Testing second-order perturbation theory for a Coulomb-plus-quadratic potential on the half-line

(a) A particle on the half-line x > 0, with ψ(0) = 0, has H = −d²/dx² + V with V = x²/3 − 2/x (ħ²/2m = 1). E₀ is its lowest energy. Let C be the energy through second order in P = x²/3. First order is too high and the second-order term is negative, which suggests E₀ ≥ C. Prove or refute this.
(b) As in (a), with V = x²/3 − 4/x.

Bounds are rounded outwards (lower ones down, upper ones up), and in the proof C is rounded towards E₀. Gaps and percentages come from the rounded numbers as printed.

(a) Writing ψ = xf(x) makes f a radial function in 3 dimensions, with ∇²f = f″ + 2f′/x and weight x².

Without P the state is φ = e^(−x), at energy −1. Averaging over the normalized φ², ⟨xⁿ⁺¹⟩/⟨xⁿ⟩ = (n + 3)/2, so ⟨x²⟩ = 3, ⟨x³⟩ = 15/2, ⟨x⁴⟩ = 45/2 and ⟨x⁵⟩ = 315/4. Then the first order is ⟨x²/3⟩ = 1. The correction gφ solves −∇²g + 2g′ = 1 − x²/3, and matching powers gives g = −x³/18 − x²/6. The second order is
  ⟨g(P − 1)⟩ = ⟨−x⁵/54 − x⁴/18 + x³/18 + x²/6⟩ = −35/24 − 5/4 + 5/12 + 1/2 = −43/24
so C = −1 + 1 − 43/24 = −43/24 < −1.79.

For real W(x), integrating ‖f′ + Wf‖² by parts gives H = A†A + U, with A = d/dx + W and U = V + div W − W², where div W = W′ + 2W/x (it is enough to treat f that vanish near x = 0). As A†A ≥ 0, E₀ ≥ inf U, and a number lies under U if the difference can be written with no negative term. With W = a, U = x²/3 − a² + (2a − 2)/x, and inf U is largest near a = 1.19. For W = 4/3,
  div W = 8/(3x) and W² = 16/9
  U = x²/3 − 16/9 + 2/(3x)
  x(U + 7/9) = x³/3 − x + 2/3 = (x − 1)²(x/3 + 2/3) ≥ 0
so E₀ ≥ −7/9 > −0.78. That exceeds C, so the claim is true here.

Upper bound. The mean energy of any trial state is at least E₀. The state f = e^(−ax) has ⟨xⁿ⁺¹⟩/⟨xⁿ⟩ = (n + 3)/(2a), and kinetic energy a². So ⟨H⟩ = a² + 1/a² − 2a, which has a minimum near a = 1.38, and a = 3/2 gives E₀ ≤ 9/4 + 4/9 − 3 = −11/36 < −0.30.

A more flexible state does better. Take f = (1 + 3x/2)φ with φ = e^(−2x), so that f′/φ = −3x − 1/2. Averaging over the normalized φ², ⟨xⁿ⁺¹⟩/⟨xⁿ⟩ = (n + 3)/4, so ⟨1/x⟩ = 2, ⟨x⟩ = 3/4, ⟨x²⟩ = 3/4, ⟨x³⟩ = 15/16 and ⟨x⁴⟩ = 45/32. Then
  norm = ⟨9x²/4 + 3x + 1⟩ = 27/16 + 9/4 + 1 = 79/16
  kinetic = ⟨9x² + 3x + 1/4⟩ = 27/4 + 9/4 + 1/4 = 37/4
  potential = ⟨3x⁴/4 + x³ + x²/3 − 9x/2 − 6 − 2/x⟩ = 135/128 + 15/16 + 1/4 − 27/8 − 6 − 4 = −1425/128
and E₀ ≤ (37/4 − 1425/128)/(79/16) = −241/632 < −0.38.

So −0.78 ≤ E₀ ≤ −0.38, a gap of 22% of the kinetic energy (1.79). Numerically (uncertified) E₀ ≈ −0.392. On the same scale the lower bound misses it by 22%, and the upper bounds −0.30 and −0.38 by 5.1% and 0.67%. C ≈ −1.792 lies below the numerical E₀ by 78% of that scale.

(b) Without P the state is φ = e^(−2x), at energy −4. Averaging over the normalized φ², ⟨xⁿ⁺¹⟩/⟨xⁿ⟩ = (n + 3)/4, so ⟨x²⟩ = 3/4, ⟨x³⟩ = 15/16, ⟨x⁴⟩ = 45/32 and ⟨x⁵⟩ = 315/128. Then the first order is ⟨x²/3⟩ = 1/4. The correction gφ solves −∇²g + 4g′ = 1/4 − x²/3, and matching powers gives g = −x³/36 − x²/24. The second order is
  ⟨g(P − 1/4)⟩ = ⟨−x⁵/108 − x⁴/72 + x³/144 + x²/96⟩ = −35/1536 − 5/256 + 5/768 + 1/128 = −43/1536
so C = −4 + 1/4 − 43/1536 = −5803/1536 < −3.7779.

Let E₁ be the next level. The Coulomb potential V₀ = −6/x has levels eₙ = −9/(n + 1)². Since
  x(V − V₀ − 2) = x³/3 − 2x + 2 = (1/3)x(x − 3/2)² + (x − 11/8)² + 7/64 ≥ 0
min–max gives E₁ ≥ −9/4 + 2 = −1/4. If E₁ ≥ ρ, then (H − E₀)(H − ρ) ≥ 0, so a state of mean energy η < ρ and variance σ² gives Temple's bounds η − σ²/(ρ − η) ≤ E₀ ≤ η.

For f = φ = e^(−2x), (H + 4)f = (x²/3)φ. Averaging over the normalized φ², ⟨xⁿ⁺¹⟩/⟨xⁿ⟩ = (n + 3)/4, so ⟨x²⟩ = 3/4 and ⟨x⁴⟩ = 45/32. Then
  (f, (H + 4)f) = ⟨x²/3⟩ = 1/4
  ‖(H + 4)f‖² = ⟨x⁴/9⟩ = 5/32
so η = −4 + 1/4 = −15/4 and σ² = 5/32 − (1/4)² = 3/32. Thus E₀ ≥ −15/4 − (3/32)/(−1/4 + 15/4) = −423/112 > −3.7768. That exceeds C, so the claim is true here.

So −3.7768 ≤ E₀ ≤ −3.7500, a gap of 0.61% of the kinetic energy (4.41). Numerically (uncertified) E₀ ≈ −3.77058. On the same scale the lower bound misses it by 0.14%, and the upper by 0.47%. C ≈ −3.77799 lies below the numerical E₀ by 0.17% of that scale.